Stability against breakup of α p̄ e⁻ e⁻

Four point charges move in continuous three-dimensional space, with H = Σ pᵢ²/2mᵢ + Σᵢ<ⱼ qᵢqⱼ/rᵢⱼ and ħ = 1. Particles 1 to 4 are α, p̄, e⁻, e⁻, with charges +2, −1, −1, −1 and masses 7294.3, 1836.15, 1, 1 in electron masses, so that energies are in hartree. Only Coulomb forces act, and nothing decays. E is the bottom of the spectrum, at zero total momentum, with identical particles symmetric in space. Labels such as 12 name groups of particles. Is there a bound state, and by how much?

All bounds are rounded outwards (lower ones down, upper ones up). Percentages come from the printed numbers and, except the first trial function's, are rounded down.

By the HVZ theorem the continuum starts at the lowest breakup into two fragments. A trial energy proves binding only against lower bounds on those. A fragment with no attraction counts as 0, and a pair with attraction −g/r and ν = 1/mᵢ + 1/mⱼ has −g²/(2ν). Triples are bounded below by a verified local energy (Barta) or by their pairs. Upper bounds come from Gaussians or from their own breakups. Rounded outwards:
12 (α p̄): g = 2, ν = 1/7294.3 + 1/1836.15, energy [−2933.794, −2933.793]
13 (α e⁻), 14: g = 2, ν = 1/7294.3 + 1, energy [−2.000, −1.999]
123 (α p̄ e⁻), 124: [−2938.858, −2934.292], at least 0.016% below its pair 12
134 (α e⁻ e⁻): [−2.910, −2.903], at least 45% below its pair 13

The breakups, up to symmetry, are:
fragments | their charges | energy
123 + 4 | 0, −1 | [−2938.858, −2934.292]
12 + 34 | +1, −2 | [−2933.794, −2933.793]
134 + 2 | 0, −1 | [−2.910, −2.903]
13 + 24 | +1, −2 | [−2.000, −1.999]
234 + 1 | −3, +2 | 0
The lowest is 123 + 4.

A first trial function is exp(−Σ aᵢⱼrᵢⱼ²), with a₁₂ = 2.4×10⁶, a₁₃ = a₁₄ = 0.12 and the rest zero. Its kinetic energy is (3/2)Σaν ≈ (3/2)(2.4×10⁶ × 6.817×10⁻⁴ + 2 × 0.12 × 1.000) ≈ 2454. Each ⟨1/r⟩ is √(8/(πΩ)), where Ω is the pair's resistance in a network of conductances aᵢⱼ: Ω₁₂ = 4.167×10⁻⁷, Ω₁₃ = Ω₁₄ = 8.333, Ω₂₃ = Ω₂₄ = 8.333, Ω₃₄ = 16.67. The potential energy is −2 × 2472 − 4 × 0.5528 + 2 × 0.5528 + 0.3908 ≈ −4945. The total, about −2491, is 15% short of −2938.858.

Sums of such Gaussians, symmetrized and with every aᵢⱼ locally optimized as a random search adds terms, under a growing cap on their widths, give in ball arithmetic the upper bounds U. Margins are relative, and rounded down.
Gaussians | U | margin below −2938.858 | below −2934.292 (no proof) | seconds
1 | −2490.7 | −15.3% | −15.2% | 0.1
3 | −2916.5 | −0.761% | −0.607% | 0.4
8 | −2934.2 | −0.159% | −0.00314% | 0.9
20 | −2934.293 | −0.156% | 3.40×10⁻⁵% | 2.4
60 | −2934.316 | −0.155% | 8.17×10⁻⁴% | 5.6
200 | −2934.320 | −0.155% | 9.54×10⁻⁴% | 17
With one Gaussian, this search's gain over the function above is lost in the rounding.

The best U is 0.028 below the fragments' own upper bound, but two upper bounds prove nothing. Binding stays unproved until 123 + 4 can be shown to lie above −2934.320. A separate splitting of H into pairs gives E ≥ −2940.9, so the binding energy is at most 6.61.

In the last trial state (⟨1/r⟩ is rounded so as to raise the energy, and ⟨r⟩ is uncertified):
pairs | qᵢqⱼ | ⟨1/r⟩ | ⟨r⟩ | ⟨r⟩ of the pair alone
12 | −2 | 2933.7 | 5.11×10⁻⁴ | 5.11×10⁻⁴
13, 14 | −2 | 0.68914 | 2.59 | 0.750
23, 24 | +1 | 0.68915 | 2.59 | –
34 | +1 | 0.31891 | 4.19 | –